Extended Bose–Hubbard model on the two-leg ladder at fixed chemical potential: moment bootstrap

Each site of the infinite two-leg ladder holds any number of bosons, n = b†b. A site has 2 leg bonds and 1 rung bond.
H = −Σ_leg (b_i†b_j + h.c.) − 2 Σ_rung (b_i†b_j + h.c.) + 0.2 Σ_leg n_i n_j + 0.4 Σ_rung n_i n_j + (3/2) Σ n_i(n_i − 1).
Bound e, the lowest energy per site over all particle numbers.

Bounds and proved ranges are rounded outwards (lower ends down, upper ends up). Gaps come from the rounded bounds.

For a first lower bound, dropping (b_i − b_j)†(b_i − b_j) ≥ 0 and n_i n_j ≥ 0 from every bond leaves (3/2)n(n − 1) − 4n on each site. For n = 0, 1, 2, … this convex function starts 0, −4, −5, −3, 2, so e ≥ −5.

Trial states give the upper bounds −2.496 from a mean-field product with ⟨n⟩ = 1.21 and |⟨b⟩| = 1.07; −2.613 from a product of clusters of 4 sites; −2.639, −2.671, −2.677 and −2.678 from matrix-product states of bond dimension 2, 4, 8 and 12.

The bootstrap works with the moments of a large periodic lattice's ground state, which stays a ground state when averaged over the space group, complex conjugation and the global phase. Let 1 be a neighbour of site 0 across a leg bond and 2 be a neighbour across a rung bond, and average over the choices. Then
e = (3/2)⟨b†²b²⟩ − 2⟨b₀†b₁⟩ − 2⟨b₀†b₂⟩ + 0.2⟨n₀n₁⟩ + 0.2⟨n₀n₂⟩.
Minimizing this under constraints that the ground state obeys gives a lower bound. For any operators O, the matrix ⟨O†O′⟩ is positive (positivity), and ⟨[H, O]⟩ = 0 (stationarity). As no O can lower the energy, the matrix G(O, O′) = ½⟨O†[H, O′] + O′†[H, O]⟩ is positive too (stability). For example,
G(b, b) = −3⟨b†²b²⟩ + 2⟨b₀†b₁⟩ + 2⟨b₀†b₂⟩ − 0.4⟨n₀n₁⟩ − 0.4⟨n₀n₂⟩
G(b†, b†) = 6.8⟨n⟩ + 3⟨b†²b²⟩ − 2⟨b₀†b₁⟩ − 2⟨b₀†b₂⟩ + 0.4⟨n₀n₁⟩ + 0.4⟨n₀n₂⟩
G(n, n) = 2⟨b₀†b₁⟩ + 2⟨b₀†b₂⟩
G(b², b²) = −3⟨b†²b²⟩ − 6⟨b†³b³⟩ + 4⟨b₀†²b₀b₁⟩ + 4⟨b₀†²b₀b₂⟩ − 0.8⟨b₀†²b₁†b₀²b₁⟩ − 0.8⟨b₀†²b₂†b₀²b₂⟩
G(b†b², b†b²) = −3⟨b†²b²⟩ − 9⟨b†³b³⟩ − 3⟨b†⁴b⁴⟩ + 4⟨b₀†²b₀b₁⟩ + 4⟨b₀†²b₀b₂⟩ − 0.4⟨b₀†²b₁†b₀²b₁⟩ − 0.4⟨b₀†²b₂†b₀²b₂⟩ + 2⟨b₀†³b₀²b₁⟩ + 2⟨b₀†³b₀²b₂⟩ − 0.4⟨b₀†³b₁†b₀³b₁⟩ − 0.4⟨b₀†³b₂†b₀³b₂⟩
G(b†², b†²) = 6 + 51.2⟨n⟩ + 39⟨b†²b²⟩ + 6⟨b†³b³⟩ − 8⟨b₀†b₁⟩ − 8⟨b₀†b₂⟩ + 3.2⟨n₀n₁⟩ + 3.2⟨n₀n₂⟩ − 4⟨b₀†²b₀b₁⟩ − 4⟨b₀†²b₀b₂⟩ + 0.8⟨b₀†²b₁†b₀²b₁⟩ + 0.8⟨b₀†²b₂†b₀²b₂⟩
G(b, b†b²) = −3⟨b†²b²⟩ − 3⟨b†³b³⟩ + 2⟨b₀†²b₀b₁⟩ + 2⟨b₀†²b₀b₂⟩ − 0.4⟨b₀†²b₁†b₀²b₁⟩ − 0.4⟨b₀†²b₂†b₀²b₂⟩

The first rung is positivity for the operators 1, b₀², b₀³, and b, b† and n on site 0 and its 3 neighbours. Later rungs add stationarity and stability, which grow with the moments in use, and these groups of operators with their adjoints (not counting any that the first rung has):
hops (6 operators): b_i†b_j, n_j on bonds at site 0
far (48 operators): b within seven steps
two-step (14 operators): b_i†b_k for two-step paths that contain site 0
cubics (32 operators): b_i, n_i b_i, n_i b_j, b_i†b_j² on the hops' bonds
pairs (13 operators): b_i², b_i b_j there
quartics (19 operators): b_i†²b_i², b_i†²b_i b_j, n_i n_j there
integers: ⟨O†(n₀ − m)(n₀ − m − 1)O′⟩ is positive, for m = 0…3 and O of degree 2 or less
Each dual certificate is checked in interval arithmetic. Its residual is controlled by a priori bounds ⟨b†ᵏbᵏ⟩ ≤ 2.4, 3.2, 5.5, 11, … for k = 1, 2, …, which follow from G(bᵏ, bᵏ) ≥ 0.

Each row keeps the earlier constraints. Where there was a choice, the first column shows the gap that each candidate would leave, and the best was taken. Gaps to −2.678 are relative to the size of the best trial state's hopping energy, which is 4.74.
gap if added | added | moments | largest matrix | e ≥ | gap | seconds (other candidates excluded)
– | first rung | 11 | 5 | −3.981 | 27% | 0.02
– | stationarity and stability | 25 | 5 | −3.981 | 27% | 0.03
hops 6.1%, far 27%, two-step 13%, cubics 9.9%, pairs 27%, quartics 23%, integers 22% | hops | 88 | 11 | −2.965 | 6.1% | 0.05
far 6.0%, two-step 3.8%, cubics 4.3%, pairs 5.3%, quartics 4.3%, integers 6.1% | two-step | 104 | 25 | −2.859 | 3.8% | 0.05
far 3.5%, cubics 2.9%, pairs 3.0%, quartics 2.3%, integers 3.8% | quartics | 236 | 44 | −2.789 | 2.3% | 0.1
far 2.1%, cubics 2.1%, pairs 2.3%, integers 2.3% | cubics | 506 | 44 | −2.776 | 2.1% | 0.5
far 1.1%, pairs 2.0%, integers 2.1% | far | 1405 | 44 | −2.732 | 1.1% | 5
pairs 1.1%, integers 1.1% | integers | 1411 | 44 | −2.731 | 1.1% | 4
– | pairs | 1411 | 44 | −2.731 | 1.1% | 5
The last rung has 127 stationarity equations. Its gap is 2.9% without stability, 2.0% without far, 2.0% without cubics, 2.0% without two-step, 1.6% without hops, 1.6% without quartics and still 1.1% without any one of stationarity, integers or pairs.

Some optimal moments of the first and last rungs follow. They are uncertified, and quantities at an optimum use their unrounded values. Extremizing a moment on the last rung, with the energy held below the best trial state's, proves a range for it. A dash marks a first-rung moment that isn't in e, or a range that wasn't calculated.
moment | first rung | last rung | proved range
⟨n⟩ | 1.45 | 1.25 | 1.17 to 1.34
⟨b†²b²⟩ | 0.65 | 0.98 | 0.84 to 1.15
⟨b₀†b₁⟩ | 1.45 | 1.17 | 1.07 to 1.24
⟨b₀†b₂⟩ | 1.447 | 1.213 | –
⟨n₀n₁⟩ | 2.095 | 1.446 | –
⟨b†³b³⟩ | – | 0.473 | –
At the last optimum, G(b, b†b²)² ≤ G(b, b) G(b†b², b†b²) reads 0.607² ≤ 0.693 × 2.97. The density is strictly between 1 and 2, which excludes a Mott insulator of integer filling. Maximizing e under the same constraints, with no trial state, gives e ≤ −0.734. In all, −2.731 ≤ e ≤ −2.678. Fitted to the last rung's moments, the operator A ≈ b₀ + 0.28n₀b₀ − 0.33 Σ_leg b_j − 0.68 Σ_rung b_j + 0.0087n₀ Σ_leg b_j + 0.056n₀ Σ_rung b_j − 0.0097 Σ_leg n_j b_j − 0.0037 Σ_rung n_j b_j has ⟨A†A⟩ = 0.0015 before rounding, against 1.3 for its first term alone, so its square is a nearly tight constraint.

With stationarity, stability, hops, two-step and quartics added, at other chemical potentials:
coefficient of Σ n | e ≥ | trial state's e | ⟨n⟩
3/2 | −1.207 | −1.121 | 0.62 to 0.97
3/4 | −1.919 | −1.820 | 0.81 to 1.19
−3/4 | −3.82 | −3.69 | 1.21 to 1.60
−3/2 | −5.00 | −4.86 | 1.41 to 1.81